A massless particle in a soft-core van der Waals well in one dimension: local-energy bounds for a nonlocal operator

In the continuum in one dimension (ħ = c = 1), H = |p| + V(r), where |p| = √(−∇²), r = |x| and V = −4/(1 + r⁶). Bound the lowest level E for even parity and odd parity. Gaps are relative to the binding energy.

Bounds are rounded outwards (lower ones down, upper ones up). Gaps come from the printed numbers.

Dividing out x turns the odd sector into the radial problem in D = 3 dimensions, and the even one has D = 1. The kernel of |p| is negative off the diagonal, so Barta's inequality survives: E ≥ inf L, with L = V + (|p|ψ)/ψ, for any positive ψ. Take ψ = z^h Q(z), with z = a²/(a² + r²), h = (D + 1)/2 and a polynomial Q. Since z^h is the Poisson kernel, |p| acts on it by a derivative in a, and further derivatives give |p|z^(h+j) = z^h Tⱼ(z)/a, with T₀ = 2hz − 1 and Tⱼ₊₁ = Tⱼ + [Tⱼ/2 − (1 − z)(hTⱼ + zTⱼ′)]/(h + j). For each number of terms, a is chosen anew and linear programs choose Q, which is rounded to integers, and interval arithmetic proves each infimum. The tables show L at a few radii, the Ritz upper bound from the same functions, and the gap between the two bounds.

For even parity, D = 1, and the recursion starts with T₀ = −1 + 2z, T₁ = −1/2 − 2z + 4z², T₂ = −3/8 − 3z/4 − 3z² + 6z³ and T₃ = −5/16 − z/2 − z² − 4z³ + 8z⁴.
- a = 1.2 and Q = 1 give L = V + (−5 + 10z)/6 ≥ −3.36, tightest at r ≈ 0.52. This ψ has ⟨|p|⟩ = 5/12 and ⟨V⟩ ≈ −2.9831.
- a = 0.6 and Q = 19 − 10z give L = V + (−70 + 290z − 200z²)/(3Q) ≥ −3.26, tightest at r ≈ 0 and 0.63.
- a = 1 and Q = 2 + 14z − 9z² give L = V + (−45 − 138z + 664z² − 432z³)/(8Q) ≥ −3.14, tightest at r ≈ 0 and 0.57.
- a = 1.2 and Q = 5 − 25z + 73z² − 42z³ give L = V + (−135 + 525z − 5540z² + 12120z³ − 6720z⁴)/(24Q) ≥ −3.06, tightest at r ≈ 0 and 0.65.
- a = 0.8 and Q = 97 − 764z + 3809z² − 6699z³ + 5090z⁴ − 1435z⁵ give L ≥ −2.978, tightest at r ≈ 0.31 and 0.72.
terms | L(0.06) | L(0.2) | L(0.4) | L(0.8) | L(2) | lower | upper | gap | lower bound's time
1 | −3.17 | −3.21 | −3.32 | −2.85 | −0.45 | −3.36 | −2.566 | 27% | 10 ms
2 | −3.23 | −3.03 | −3.02 | −2.99 | −0.93 | −3.26 | −2.877 | 13% | 0.2 s
3 | −3.12 | −3.09 | −3.09 | −2.83 | −1.46 | −3.14 | −2.930 | 7.1% | 0.3 s
4 | −3.04 | −2.98 | −2.94 | −2.93 | −3.01 | −3.06 | −2.943 | 4.0% | 0.3 s
6 | −2.970 | −2.964 | −2.963 | −2.958 | −2.567 | −2.978 | −2.9455 | 1.1% | 0.5 s
With up to eight terms Ritz reaches −2.9460, which leaves a gap of 1.1% of the binding energy, itself about 2.95.

For odd parity, D = 3, and the recursion starts with T₀ = −1 + 4z, T₁ = −1/4 − 2z + 6z², T₂ = −1/8 − z/2 − 3z² + 8z³ and T₃ = −5/64 − z/4 − 3z²/4 − 4z³ + 10z⁴.
- a = 1 and Q = 1 give L = V + (−1 + 4z) ≥ −1.91, tightest at r ≈ 0.66. This ψ has ⟨|p|⟩ = 3/2 and ⟨V⟩ ≈ −2.7593.
- a = 0.8 and Q = 5 − 3z give L = V + (−85 + 520z − 360z²)/(16Q) ≥ −1.81, tightest at r ≈ 0.66.
- a = 0.6 and Q = 6 − 9z + 4z² give L = V + (−85 + 800z − 1320z² + 640z³)/(12Q) ≥ −1.7, tightest at r ≈ 0.26 and 0.69.
- a = 1.2 and Q = 9 − 48z + 108z² − 59z³ give L = V + (−1885 + 29680z − 181680z² + 352000z³ − 188800z⁴)/(384Q) ≥ −1.58, tightest at r ≈ 0 and 0.72.
- a = 0.8 and Q = 27 − 218z + 1036z² − 1922z³ + 1557z⁴ − 467z⁵ give L ≥ −1.467, tightest at r ≈ 0.40, 0.78 and 1.5.
terms | L(0.12) | L(0.4) | L(0.8) | L(1.5) | L(4) | lower | upper | gap | lower bound's time
1 | −1.06 | −1.54 | −1.73 | −0.09 | −0.77 | −1.91 | −1.259 | 46% | 10 ms
2 | −1.60 | −1.57 | −1.65 | −0.14 | −0.84 | −1.81 | −1.342 | 33% | 0.2 s
3 | −1.38 | −1.58 | −1.60 | −0.29 | −0.98 | −1.7 | −1.382 | 23% | 0.2 s
4 | −1.52 | −1.35 | −1.53 | −1.48 | −0.22 | −1.58 | −1.409 | 12% | 0.3 s
6 | −1.325 | −1.463 | −1.462 | −1.466 | −0.629 | −1.467 | −1.4138 | 3.8% | 0.4 s
With up to eight terms Ritz reaches −1.4142, which leaves a gap of 3.7% of the binding energy, itself about 1.41.

The step from even parity to odd parity is between 1.479 and 1.564.